Extinction rate of a population with infection and erosion

Each site of an infinite chain is empty (0) or holds a particle (1). Strings of adjacent sites change as follows:
1 → 0 at rate 1
10 → 11 and 01 → 11 at rate 0.5 each
10 → 00 and 01 → 00 at rate 1.5 each
Bound the gap α above the empty state: the supremum of the rates at which the mean particle number decays exponentially from every finite start.

Bounds are rounded outwards (lower ones down, upper ones up). Percentages come from the printed bounds.

Let [w] count the occurrences of a pattern w, with * for any site, and let a prime denote the expected rate of change. Empty sites can be eliminated, as in [10] = [1] − [11]. Then
[1]′ = −3[1] + 2[11]
[11]′ = [1] − 6[11] + [1*1] + 2[111]
[1*1]′ = [11] − 8[1*1] + 2[111] + [1**1] + [1*11] + [11*1]
[111]′ = [11] + [1*1] − 8[111] + 0.5[1*11] + 0.5[11*1] + 2[1111]

Lower bounds. These equations need not close. It is enough to find a combination F, at least a multiple of the particle number, with F′ ≤ −γF in every finite configuration; then α ≥ γ.
- F = [1] has F′ = −3[1] + 2[11]. On the configurations 1, 11, 101, 111, 1001, 1011, 1101, 1111, −F′/F is 3.00, 2.00, 3.00, 1.67, 3.00, 2.33, 2.33, 1.50. In general −F′ − F = 2[01] ≥ 0, so α ≥ 1.
- F = 4[1] + 3[11] has F′ = −9[1] − 10[11] + 3[1*1] + 6[111]. On the configurations 1, 11, 101, 111, 1001, 1011, 1101, 1111, −F′/F is 2.25, 2.55, 1.88, 2.11, 2.25, 2.27, 2.27, 1.92. In general −F′ − 1.42F = 0.06[1] + 0.26[01] + 3[001] + 9[011] ≥ 0, so α ≥ 1.42.
- F = 15[1] + 14[11] + 3[1*1] + 8[111] = 15[1] + 14[11] + 3[101] + 11[111] has F′ = −31[1] − 43[11] − 2[1*1] − 30[111] + 3[1**1] + 7[1*11] + 7[11*1] + 16[1111]. On the configurations 1, 11, 101, 111, 1001, 1011, 1101, 1111, −F′/F is 2.07, 2.39, 1.94, 2.51, 1.97, 2.06, 2.06, 2.29. In general −F′ − 1.82F = 0.2[1] + 0.04[01] + 0.46[001] + 1.02[011] + 3[0001] + 10[0011] + 33[0111] + 10[1100] ≥ 0, so α ≥ 1.82.

Upper bounds. Ending the process once its particles span more than 3 sites only speeds the decay. The shapes 1, 11, 101, 111 then have the generator G = [[−5,1,0,0], [5,−6,0,1], [8,0,−10,1], [0,5,1,−7]]. The vector f = (6, 14, 9, 18) has −Gf = (16, 36, 24, 47) ≤ 2.67f, so α ≤ 2.67. Widths 2, 4, 6, 9, 12 with f optimized give 3.21, 2.41, 2.313, 2.30356, 2.30338 (the last in 4 s).

An F with F′ ≥ −γF likewise gives α ≤ γ. Linear programs over the patterns up to each length, verified in integers, give:
length | α ≥ | α ≤ | seconds
1 | 1.00 | 3.00 | 0.1
2 | 1.43 | 2.44 | 0.2
3 | 1.83 | 2.328 | 0.2
4 | 2.12 | 2.3070 | 0.2
5 | 2.251 | 2.3038 | 0.3
6 | 2.290 | 2.30342 | 0.4
8 | 2.30258 | 2.30338 | 9

So 2.30258 ≤ α ≤ 2.30338, a width of 0.035% of the upper bound. Counts of single sites reach 43% of the upper bound.